An electron in a tetragonal nanocrystal with 24 facets

In nm, the crystal is cut out by x + y + z ≤ 8, 2x + z ≤ 12 and x + y + 2z ≤ 14, with their images under all sign changes and the exchange of x and y. Bound the lowest eigenvalue λ of the continuum −∇² with hard walls, and the confinement energy 38.1λ/m meV for an effective mass of m = 0.13 electron masses.

Bounds are rounded outwards (lower ones down, upper ones up). Gaps, percentages and energies in meV come from the printed bounds.

facet | copies | corners | area | distance from (0, 0, 0) | copies×area/distance
x + y + z = 8 | 8 | (6, 2, 0), (2, 6, 0), (0, 4, 4), (0, 2, 6), (2, 0, 6), (4, 0, 4) | 22√3 | 8√3/3 | 66
2x + z = 12 | 8 | (6, −2, 0), (6, 2, 0), (4, 0, 4) | 4√5 | 12√5/5 | 40/3
x + y + 2z = 14 | 8 | (0, 0, 7), (2, 0, 6), (0, 2, 6) | √6 | 7√6/3 | 24/7

The volume is 1408/3 + 128 + 112/3 = 1904/3, and a ball of that volume has a lower level (Faber–Krahn), so λ ≥ 0.3472. A trial state that is constant on scaled copies of the surface gives λ ≤ π²Σ(area/distance)/(3×volume) ≈ π²×82.762/(3×634.67), at most 0.4291.

The section at height z or −z has the area S = 112 − 24z + z² for 0 ≤ z ≤ 4, 128 − 32z + 2z² for 4 ≤ z ≤ 6 and 392 − 112z + 8z² for 6 ≤ z ≤ 7. By Faber–Krahn in the plane it costs at least V = (2.4048255…)²π/S, so the lowest level of −f″ + Vf is a lower bound. With each slab's least V, integrate −f″ + Vf = 0.315f downwards from f(7) = 0:

down to z | largest S | V ≥ | −f′/f
6.8 | 0.3200 | 56.7 | 8.29
6.4 | 2.880 | 6.30 | 2.85
6 | 8.000 | 2.27 | 1.75
5.6 | 11.52 | 1.57 | 1.34
5.2 | 15.68 | 1.15 | 1.10
4.8 | 20.48 | 0.887 | 0.925
4.4 | 25.92 | 0.700 | 0.790
4 | 32.00 | 0.567 | 0.678
3.6 | 38.56 | 0.471 | 0.583
3.2 | 45.44 | 0.399 | 0.500
2.8 | 52.64 | 0.345 | 0.427
2.4 | 60.16 | 0.302 | 0.360
2 | 68.00 | 0.267 | 0.298
1.6 | 76.16 | 0.238 | 0.238
1.2 | 84.64 | 0.214 | 0.181
0.8 | 93.44 | 0.194 | 0.123
0.4 | 102.6 | 0.177 | 0.064
0 | 112.0 | 0.162 | 0.0023

With no node and f still growing at the middle, λ ≥ 0.315. Among states even under x → −x, y → −y and z → −z, Liu's Crouzeix–Raviart bound (8720 faces) puts the first two levels above 0.354 and 0.962. Given the second, Lehmann–Goerisch turns each Ritz upper bound into a lower one, here with polynomials on 48 tetrahedra:

degree | functions | lower | upper | gap/upper | time
2 | 78 | 0.3699 | 0.3777 | 2.1% | 10 ms
3 | 246 | 0.37272 | 0.37297 | 0.067% | 20 ms
4 | 564 | 0.372808 | 0.372862 | 0.014% | 40 ms
6 | 1842 | 0.3728311 | 0.3728392 | 0.0022% | 0.2 s

With 0.3728311 ≤ λ ≤ 0.3728392, the energy is 109.268 to 109.271 meV, of which Faber–Krahn proves 93% and the slices 84%. The lowest level that is odd under x → −x lies in [0.75795, 0.75818], by the same method, so it is 112.86 to 112.94 meV higher. The lowest level that is odd under z → −z lies in [0.74401, 0.74416], by the same method, so it is 108.78 to 108.83 meV higher.